A moment bootstrap for the Hubbard model on the kagome lattice at n = 4/3

Spin-½ electrons move on an infinite two-dimensional lattice with sites A, B and C in each cell. Each cell's bonds, with the far end's cell offset in brackets, are A–B, A–C, B–C, B–A(1,0), C–A(0,1), B–C(1,−1). Each site has four bonds.

  H = −Σ_bonds t T_ij + Σ_sites U d_i,

with T_ij = Σ_σ (c†_iσ c_jσ + h.c.), n_i = n_i↑ + n_i↓ and d_i = n_i↑ n_i↓. Here t = 1 and U = 8. There are n = 4/3 electrons per site, or 4 per cell, and e is the ground-state energy per site. Which families of operators raise the lower bound on e most?

Bounds on e are rounded outwards (lower ones down, upper ones up). Gaps and percentages come from the rounded bounds.

For any operators O_a, the matrix ⟨O_a† O_b⟩ is positive semidefinite. The expectation values (moments) of a ground state averaged over the symmetries of H obey this. So the least energy of all symmetric moments that do, and that have the given density, is a lower bound, which a sum of squares certifies. Sites are named by position, so B10 is site B of cell (1,0). The equation of motion
  [c↑(A11), H] = −[c↑(B01) + c↑(C10) + c↑(B11) + c↑(C11)] + 8 n↓(A11) c↑(A11)
suggests which O to try.

Positive density matrices on single bonds, kept throughout, give e ≥ 0.5092. At that optimum the amplitudes g = ⟨c†_i↑ c_j↑⟩ around a site have Σg² = 4 × 0.316² ≈ 0.399, above Pauli's limit ⟨n↑⟩(1 − ⟨n↑⟩) = 0.667 × 0.333 ≈ 0.222. Operators are taken from windows: those of radius 0 to 2, counted in bonds, around the sites A00 B00 C00 hold 3, 9 and 21 sites. Taking as O every c_i and c†_i in the largest window gives 1.3333. That optimum has Σg² = 4 × 0.1667² ≈ 0.111. The site is empty, spin up, spin down or doubly occupied with probabilities 0, 0.3335, 0.3335 and 0.333, for which Cauchy–Schwarz allows 0.3335(√0 + √0.333)² ≈ 0.111. Adding b_iσ = (2n_i,−σ − 1)c_iσ gives 1.4659. With windows of radius 0, 1 and 2 this bound is 1.3333, 1.4265 and 1.4659.

Upper bounds come from trial states. Uncorrelated sites, filled at random so as to minimize just the on-site terms, have energy 8/3. A Hartree–Fock state (local spins up to 0.33, a net spin of 0.33 per site) gives e ≤ 1.8086. Separate strips holding 8/9 of the bonds, in matrix-product states of bond dimension 120, give e ≤ 1.7953. A gap is the distance from a lower bound to 1.7953, relative to the energy 8/3 − 1.7953 ≈ 0.8714 gained over the uncorrelated sites.

Each round now tries every remaining family and keeps the best. One-site operators fill the window of radius 2, and the others that of radius 1, which has 12 bonds. Here a pair i, j is a bond; a triple i, j, k is any three connected sites; l is two bonds from i; ñ_i = n_i − 1; S is the spin. Adjoints and all spin components are included. The 3-site ρ is the density matrix of the sites A00 B00 C00, A01 B01 C10 and A00 B00 A10. A ground state also has ⟨[H, O]⟩ = 0, which is tried for number-conserving O of low degree whose equation needs no new moments. Trials above a size limit were skipped. Each entry is the rise of the rounded lower bound, in percent of the distance 0.3294 from 1.4659 to the upper bound, and 0 stands for anything under 0.05.
family | new moments at first | round 1 | round 2 | round 3 | round 4 | round 5 | round 6
{n_i, n_i², S_i, c†_i c_j} | 149 | 13.1 | 0 | 3.2 | 0 | 0.2 | 0.1
{c_i c_i, c_i c_j} | 53 | 0 | 0 | 0 | 0 | 0 | 0
ñ_i c_j | 105 | 18.4 | 1.0 | 4.5 | kept | kept | kept
S_i c_j | 132 | 41.4 | kept | kept | kept | kept | kept
c†_i c_j c_j | 106 | 0.1 | 0.8 | 1.0 | 0.2 | 0.2 | 0.3
{c†_i b_j, b†_i b_j} | 265 | 4.3 | 0 | 0.1 | 0.1 | 0.1 | 0
S_i b_j | 132 | 22.2 | 4.1 | kept | kept | kept | kept
c†_i c_j c_k | 793 | 6.2 | 3.1 | not tried | not tried | not tried | not tried
ñ_i c_l | 146 | 0.1 | 0 | 0 | 0.2 | 0.3 | 0.3
S_i c_l | 175 | 2.2 | 0.5 | 1.5 | 1.8 | kept | kept
S_i S_l | 35 | 0 | 0 | 0 | 0 | 0 | 0
3-site ρ | 114 | 7.8 | 1.0 | 4.4 | 0.6 | 0.7 | kept
⟨[H, O]⟩ = 0 | 0 | 0 | 0 | 0 | 0 | 0 | 0
Once S_i b_j is in, the gain from ñ_i c_j grows from 1.0% to 4.5%. Once S_i b_j is in, the gain from 3-site ρ grows from 1.0% to 4.4%. Most of what S_i b_j offered in round 1 is also supplied by S_i c_j. Most of what ñ_i c_j offered in round 1 is also supplied by S_i c_j.

In the ladder each row adds to those above it. The last columns are some uncertified means at one optimum. Sums and limits use their unrounded values.
added | moments | largest matrix | seconds for this solve alone | lower bound | gap | d_i | T_ij | S_i·S_j | Σg² | its Cauchy–Schwarz limit
bonds only | 10 | 4 | <0.1 | 0.5092 | 148% | 0.379 | 1.263 | −0.181 | 0.399 | 0.198
c_i | 23 | 21 | <0.1 | 1.3333 | 53% | 0.333 | 0.667 | −0.097 | 0.111 | 0.111
b_i | 53 | 42 | <0.1 | 1.4659 | 38% | 0.335 | 0.608 | −0.115 | 0.092 | 0.128
S_i c_j | 185 | 66 | 0.2 | 1.6024 | 22% | 0.343 | 0.573 | −0.041 | 0.082 | 0.152
S_i b_j | 403 | 90 | 1 | 1.6160 | 21% | 0.346 | 0.575 | −0.031 | 0.083 | 0.157
ñ_i c_j | 602 | 114 | 1 | 1.6308 | 19% | 0.347 | 0.572 | −0.024 | 0.082 | 0.159
S_i c_l | 947 | 138 | 4 | 1.6366 | 18% | 0.346 | 0.566 | −0.017 | 0.080 | 0.158
3-site ρ | 997 | 138 | 3 | 1.6390 | 18% | 0.346 | 0.564 | −0.017 | 0.079 | 0.157
c†_i c_j c_j | 1261 | 162 | 7 | 1.6400 | 18% | 0.346 | 0.563 | −0.017 | 0.079 | 0.157

From the bound 1.6400 after round 6, leaving out S_i c_j costs 0.0671; b_i costs 0.0328; c_i costs 0.0309; S_i b_j costs 0.0215; S_i c_l costs 0.0060; 3-site ρ costs 0.0029; ñ_i c_j costs 0.0024; c†_i c_j c_j costs 0.0010.

The gap 0.1553 of the best bound splits among the terms of H by the difference of their uncertified means:
term | coefficient per site | mean in the bound | in the best trial state | part of the gap
d_i | 8 | 0.34573 | 0.34490 | −0.007
T_ij | −2 | 0.56293 | 0.48200 | 0.162

Result: 1.6400 ≤ e ≤ 1.7953, a gap of 18%. The best mean-field energy found, 1.8086, is too high by 0.0133 to 0.1686.